Free energy of the hard-core lattice gas on the bilayer Lieb lattice

The infinite bilayer Lieb lattice has sites A to F in each cell (x,y). The bonds are A–B, A–C, A–C(−1,0), A–E, A–E(0,−1), B–D, B–D(−1,0), B–F, B–F(0,−1), C–D, E–F and their translates, where a bare letter means cell 0. Each site holds n = 0 or 1 particles. The Boltzmann weight has a factor (1 − nᵢnⱼ) for each bond and (1/3)^nᵢ for each site. Z sums these weights on a box of N sites with free boundaries. Bound p = lim (ln Z)/N, which is −βf per site.

Bounds are rounded outwards (lower ones down, upper ones up). Gaps and percentages come from the printed numbers.

Give the states 0, 1 independent probabilities (3/4, 1/4) on A, D and F; (1, 0) on B, C and E, which breaks no exclusion. By Gibbs–Bogoliubov, p is at least any state's entropy plus its mean log weight, here 0.2812 + (1/8) ln(1/3), so p ≥ 0.1438.

Order the sites by y, then x, then letter, and write the weight as a product of one factor W per site, which depends on that site and on a few earlier ones, its shield. Summing over the last site turns its W into a number R(shield), and so on backwards, so each site multiplies Z by between min R and max R. Moving a positive factor from some sites in one W to their translates in another leaves p unchanged, and can make R more even. Each site is numbered 0, and its shield 1, 2, … is the first k of its list, but always includes those before the semicolon, with which it interacts.
A: C(−1,0), E(0,−1); D(−1,0), F(0,−1), E(1,−1), F(1,−1), E(−1,0), E(2,−1), F(−1,0), F(2,−1)
B: A, D(−1,0), F(0,−1); F(1,−1), E(1,−1), F(−1,0), F(2,−1), E(−1,0), E(2,−1), F(−2,0)
C: A; E(1,−1), B, F(1,−1), E(2,−1), F(2,−1), E(3,−1), F(3,−1), E(−1,0), E(4,−1)
D: C, B; F(1,−1), E(1,−1), F(2,−1), E(2,−1), F(3,−1), E(3,−1), A, F(−1,0)
E: A; B, E(−1,0), F(−1,0), E(−2,0), C, E(1,−1), F(−2,0), D, F(1,−1)
F: E, B; F(−1,0), E(−1,0), F(−2,0), D, F(1,−1), E(−2,0), C, E(1,−1)
States that break an exclusion within the shield cannot occur, and are left out.

With nothing moved, only the sites that interact with site 0 matter.
A: W = (1 − n₀n₁)(1 − n₀n₂) · (1/3)^n₀, so R(00) = 1 + 1/3 = 4/3, R(01) = R(10) = R(11) = 1.
B: W = (1 − n₀n₁)(1 − n₀n₂)(1 − n₀n₃) · (1/3)^n₀, so R(000) = 1 + 1/3 = 4/3, and otherwise R = 1.
C: W = (1 − n₀n₁) · (1/3)^n₀, so R(0) = 1 + 1/3 = 4/3, R(1) = 1.
D: W = (1 − n₀n₁)(1 − n₀n₂) · (1/3)^n₀, so R(00) = 1 + 1/3 = 4/3, R(01) = R(10) = R(11) = 1.
E: W = (1 − n₀n₁) · (1/3)^n₀, so R(0) = 1 + 1/3 = 4/3, R(1) = 1.
F: W = (1 − n₀n₁)(1 − n₀n₂) · (1/3)^n₀, so R(00) = 1 + 1/3 = 4/3, R(01) = R(10) = R(11) = 1.
Hence 1 × 1 × 1 × 1 × 1 × 1 ≤ e^(6p) ≤ 4/3 × 4/3 × 4/3 × 4/3 × 4/3 × 4/3, and 0.000 ≤ p ≤ 0.288.

At k = 1, move factors from 1 of A to 0 of C; 2 of A to 0 of E; 3 of B to 0 of F; 1 of C to 0 of A; 2 of D to 0 of B; 1 of D to 0 of C; 1 of E to 0 of A; 2 of F to 0 of B and 1 of F to 0 of E.
A: W = (1 − n₀n₁)(1 − n₀n₂) · (1/3)^n₀ · (10/9)^(n₁ + n₂) · (4/5)^(2n₀), so R(00) = 1 + 16/75 = 91/75, R(01) = R(10) = 10/9, R(11) = 100/81.
B: W = (1 − n₀n₁)(1 − n₀n₂)(1 − n₀n₃) · (1/3)^n₀ · (5/4)^n₃ · (6/7)^n₀ · (8/9)^n₀, so R(000) = 1 + 16/63 = 79/63, R(010) = R(100) = R(110) = 1, and otherwise R = 5/4.
C: W = (1 − n₀n₁) · (1/3)^n₀ · (9/10)^n₀ · (5/4)^n₁ · (6/7)^n₀, so R(0) = 1 + 9/35 = 44/35, R(1) = 5/4.
D: W = (1 − n₀n₁)(1 − n₀n₂) · (1/3)^n₀ · (7/6)^(n₁ + n₂), so R(00) = 1 + 1/3 = 4/3, R(01) = R(10) = 7/6, R(11) = 49/36.
E: W = (1 − n₀n₁) · (1/3)^n₀ · (9/10)^n₀ · (5/4)^n₁ · (8/9)^n₀, so R(0) = 1 + 4/15 = 19/15, R(1) = 5/4.
F: W = (1 − n₀n₁)(1 − n₀n₂) · (1/3)^n₀ · (4/5)^n₀ · (9/8)^(n₁ + n₂), so R(00) = 1 + 4/15 = 19/15, R(01) = R(10) = 9/8, R(11) = 81/64.
Hence 10/9 × 1 × 5/4 × 7/6 × 5/4 × 9/8 ≤ e^(6p) ≤ 100/81 × 79/63 × 44/35 × 49/36 × 19/15 × 19/15, and 0.137 ≤ p ≤ 0.242.

At k = 3, move factors from 1 of A to 0 of C; 2 of A to 0 of E; 1 of C to 0 of A; 2 of D to 0 of B; 1 of D to 0 of C; 1 of E to 0 of A; 2 of F to 0 of B; 1 of F to 0 of E; 1,2 of D to 0,3 of C and 1,2 of F to 0,2 of E.
A: With the exclusion already obeyed on 1–3, W = (1 − n₀n₁)(1 − n₀n₂) · (1/3)^n₀ · (11/10)^(n₁ + n₂) · (10/13)^(2n₀), so R(000) = R(001) = 1 + 100/507 = 607/507, R(010) = R(011) = R(100) = 11/10, R(110) = 121/100.
B: W = (1 − n₀n₁)(1 − n₀n₂)(1 − n₀n₃) · (1/3)^n₀ · (3/4)^(2n₀), so R(000) = 1 + 3/16 = 19/16, and otherwise R = 1.
C: With the exclusion already obeyed on 1–3, W = (1 − n₀n₁) · (1/3)^n₀ · (10/11)^n₀ · (13/10)^n₁ · (3/4)^(n₀ − n₀n₃), so R(000) = R(010) = 1 + 5/22 = 27/22, R(001) = R(011) = 1 + 10/33 = 43/33, R(100) = R(110) = 13/10.
D: W = (1 − n₀n₁)(1 − n₀n₂) · (1/3)^n₀ · (4/3)^(n₁ − n₁n₂ + n₂), and R = 1 + 1/3 = 4/3 always.
E: With the exclusion already obeyed on 1–2, W = (1 − n₀n₁) · (1/3)^n₀ · (10/11)^n₀ · (13/10)^n₁ · (3/4)^(n₀ − n₀n₂), so R(000) = R(001) = 1 + 5/22 = 27/22, R(010) = R(011) = 1 + 10/33 = 43/33, R(100) = R(101) = 13/10.
F: W = (1 − n₀n₁)(1 − n₀n₂) · (1/3)^n₀ · (4/3)^(n₁ − n₁n₂ + n₂), and R = 1 + 1/3 = 4/3 always.
Hence 11/10 × 1 × 27/22 × 4/3 × 27/22 × 4/3 ≤ e^(6p) ≤ 121/100 × 19/16 × 43/33 × 4/3 × 43/33 × 4/3, and 0.180 ≤ p ≤ 0.245.

Next, arbitrary moved factors are optimized for each side separately, the lower one by a local search. The upper bound is then the Markov entropy decomposition, which replaces the entropy per site by that of a site given its shield. Gaps are relative to Δ ≈ 0.212, the midpoint of the best bounds.
k | shield states | p ≥ | p ≤ | gap/Δ | time
1 | 24 | 0.207 | 0.235 | 13% | 0.2 s
2 | 27 | 0.208 | 0.225 | 8.0% | 0.2 s
3 | 42 | 0.2092 | 0.2152 | 2.8% | 0.2 s
4 | 67 | 0.2113 | 0.2127 | 0.66% | 0.2 s
6 | 204 | 0.21196 | 0.21208 | 0.057% | 0.5 s
8 | 639 | 0.212008 | 0.212049 | 0.019% | 2 s
10 | 1,728 | 0.2120178 | 0.2120217 | 0.0018% | 10 s

The Bethe approximation, 0.21159, lies 0.20% of Δ below the best lower bound. At k = 6, the upper bound is 0.288 with nothing moved, 0.2350 with one-site factors, 0.21243 with pairs and 0.21208 with triples, as with all factors.

The local distribution that attains the k = 10 upper bound has, uncertified, ⟨nᵢ⟩ = 0.149, against 0.125 in the product state. With the weight (1/3)^(nᵢ) changed to w^(nᵢ), the bounds on p are these.
w | product state ≥ | k = 6 ≥ | k = 6 ≤
1/8 | 0.058 | 0.1000255 | 0.1000292
1/5 | 0.091 | 0.145480 | 0.145501
1/4 | 0.111 | 0.172179 | 0.172223
1/3 | 0.143 | 0.21196 | 0.21208
2/5 | 0.168 | 0.24047 | 0.24066
1/2 | 0.202 | 0.27898 | 0.27931
2/3 | 0.255 | 0.33460 | 0.33530